Bounds on the magnetization curve of the spin-1/2 Heisenberg antiferromagnet on the pendant-spin dice lattice, J = (1, 1, 1)

Spins 1/2 sit on the infinite dice lattice with one extra site hanging from every site. Its 2D cell has six sites (A, B1, B2, C1, C2, D), and B1(1,0) is B1 shifted by (1,0) cells. Each cell's nine bonds form three symmetry classes:
class 1, J₁ = 1: A–B1, A–B1(1,0), A–B1(0,1), A–B2, A–B2(−1,0), A–B2(0,−1) (making a connected net)
class 2, J₂ = 1: B1–C2, B2–C1 (to the pendant sites, making dimers)
class 3, J₃ = 1: A–D (to the pendant sites, making dimers)
H = Σ J Sᵢ·Sⱼ − h Σ Sᶻᵢ counts each bond once, with ħ = 1. Bound the ground-state energy per site e at every h ≥ 0, and the field h* at which all spins become polarized.

Decimal bounds and ranges are rounded outwards (lower ends down, upper ends up). Gaps come from the rounded bounds.

Let c₁, c₂, c₃ be the mean of ⟨S·S⟩ over each class, and m that of ⟨Sᶻ⟩, which by site letter is m = (1/6)m(A) + (1/3)m(B) + (1/3)m(C) + (1/6)m(D). Then e = c₁ + (1/3)c₂ + (1/6)c₃ − hm. A piece with total spin T has Tᶻ ≤ T, so any rising line under its levels, plotted against T, is an operator inequality in Tᶻ. Averaged over the piece's symmetry copies, it holds for these means in any state. S₁, S₂, … are a piece's spins as listed, and a sum of spins shares its letter with its quantum number.

The bond A–B1 has levels −3/4, 1/4 at T = 0, 1, so c₁ ≥ max[−3/4, m(A) + m(B) − 3/4].
The bond B1–C2 likewise gives c₂ ≥ max[−3/4, m(B) + m(C) − 3/4].
The bond A–D likewise gives c₃ ≥ max[−3/4, m(A) + m(D) − 3/4].
(a) On the seven-arm star {A, B1, B2, D, B1(1,0), B1(0,1), B2(−1,0), B2(0,−1)}, K = S₂+…+S₈ and T = S₁+K give S₁·K = (1/2)T(T+1) − (1/2)K(K+1) − 3/8. Its lowest level for each T is −3/4, −5/4, −7/4, −9/4, 7/4 at T = 0, 1, 2, 3, 4, and Tᶻ averages to m(A) + 6m(B) + m(D). So
  6c₁ + c₃ ≥ max[−9/4, 4m(A) + 24m(B) + 4m(D) − 57/4].
(b) On the three-arm star {A, B1, B2, D}, K = S₂+S₃+S₄ and T = S₁+K give S₁·K = (1/2)T(T+1) − (1/2)K(K+1) − 3/8. Its lowest level for each T is −3/4, −5/4, 3/4 at T = 0, 1, 2, and Tᶻ averages to m(A) + 2m(B) + m(D). So
  2c₁ + c₃ ≥ max[−5/4, 2m(A) + 4m(B) + 2m(D) − 13/4].
(c) On the six-arm star {A, B1, B2, B1(1,0), B1(0,1), B2(−1,0), B2(0,−1)}, K = S₂+…+S₇ and T = S₁+K give S₁·K = (1/2)T(T+1) − (1/2)K(K+1) − 3/8. Its lowest level for each T is −1, −3/2, −2, 3/2 at T = 1/2, 3/2, 5/2, 7/2, and Tᶻ averages to m(A) + 6m(B). So
  6c₁ ≥ max[−2, (7/2)m(A) + 21m(B) − 43/4].

Minimizing e under these, with c₁ ≤ 1/4, c₂ ≤ 1/4, c₃ ≤ 1/4, |m(A)| ≤ 1/2, |m(B)| ≤ 1/2, |m(C)| ≤ 1/2 and |m(D)| ≤ 1/2, gives a broken line:
h | optimal c₁, c₂, c₃ | optimal m(A), m(B), m(C), m(D) | e ≥
0 to 1 | −1/3, −3/4, −1/4 | 1/12, 1/3, −1/3, 5/12 | −5/8 − (1/12)h
1 to 4 | −1/3, 1/18, −5/36 | 1/9, 11/36, 1/2, 1/2 | −73/216 − (10/27)h
4 to 23/4 | −1/3, 1/6, 1/12 | 0, 5/12, 1/2, 1/2 | −19/72 − (7/18)h
above 23/4 | 1/4, 1/4, 1/4 | 1/2, 1/2, 1/2, 1/2 | 3/8 − (1/2)h
As e is concave in h, and its slope is at least −1/2, only the corners need proof, each by a positive combination of the inequalities:
  h = 0: e = (1/3)c₂ + (1/6)(6c₁ + c₃) ≥ −1/4 − 3/8 = −5/8
  h = 1: e = (1/3)(c₂ − m(B) − m(C)) + (1/6)(c₃ − m(A) − m(D)) + c₁ ≥ −1/4 − 1/8 − 1/3 = −17/24
  h = 4: e = (−m(C)) + (1/3)(−m(D)) + (1/3)(c₁ − m(A) − m(B)) + (1/3)(c₂ − m(B) − m(C)) + (1/6)(2c₁ + c₃ − 2m(A) − 4m(B) − 2m(D)) + (1/3)c₁ ≥ −1/2 − 1/6 − 1/4 − 1/4 − 13/24 − 1/9 = −131/72
  h = 23/4: e = (19/12)(−m(C)) + (5/8)(−m(D)) + (17/30)(c₁ − m(A) − m(B)) + (1/3)(c₂ − m(B) − m(C)) + (1/6)(2c₁ + c₃ − 2m(A) − 4m(B) − 2m(D)) + (1/120)(12c₁ − 7m(A) − 42m(B)) ≥ −19/24 − 5/16 − 17/40 − 1/4 − 13/24 − 43/240 = −5/2

Trial states give upper bounds. In the cone state the spins have azimuth 0° at A, 180° at B1, 180° at B2, 0° at C1, 0° at C2, 180° at D in every cell, and one polar angle θ. So e ≤ −(3/8) sin²θ + (3/8) cos²θ − (1/2)h cos θ, which is least at cos θ = (1/3)h, up to 1.
State 1 has A, C1 and C2 down and the rest up: c₁ = −1/4, c₂ = −1/4, c₃ = −1/4 and m = 0, so e ≤ −3/8.
State 2 has A down and the rest up: c₁ = −1/4, c₂ = 1/4, c₃ = −1/4 and m = 1/3, so e ≤ −5/24 − (1/3)h.
State 3 has all spins up: c₁ = 1/4, c₂ = 1/4, c₃ = 1/4 and m = 1/2, so e ≤ 3/8 − (1/2)h.

The pieces are added one at a time below. Gaps are relative to 0.375, the size of the trial energy at h = 0. The last column is what the inequalities allow once e is at most the trial energy, before that is rounded.
h | e ≥ from bonds | with (a) | with (b) | with (c) | e ≤ | gap | m over its saturated value
0 | −1.125 | −0.625 | −0.625 | −0.625 | −0.375 (state 1) | 67% | ≤ 0.67
1 | −1.125 | −0.792 | −0.792 | −0.709 | −0.541 (state 2) | 45% | ≤ 0.83
2 | −1.459 | −1.098 | −1.092 | −1.079 | −0.875 (state 2) | 54% | 0.33 to 0.87
3 | −1.792 | −1.487 | −1.459 | −1.450 | −1.208 (state 2) | 65% | 0.50 to 0.94
4 | −2.125 | −1.875 | −1.840 | −1.820 | −1.625 (state 3) | 52% | 0.61 to 1.00
5 | −2.459 | −2.264 | −2.221 | −2.209 | −2.125 (state 3) | 22% | 0.70 to 1.00

Above h = 23/4 the lower bound equals the polarized state's energy, so h* ≤ 23/4. The cone is lower than that state up to h = 3. Small tilts εu, with u = 8, −4, −4, 0, 0, −1 on A, B1, B2, C1, C2, D, do better. As Σ(uᵢ − uⱼ)² is 864, 32 and 81 by class, they change a cell's energy by ε²/2 times hΣSᵢuᵢ² − ΣJSᵢSⱼ(uᵢ − uⱼ)² = (97/2)h − 977/4, which is negative for h < 977/194. So 5.036 ≤ h* ≤ 5.750.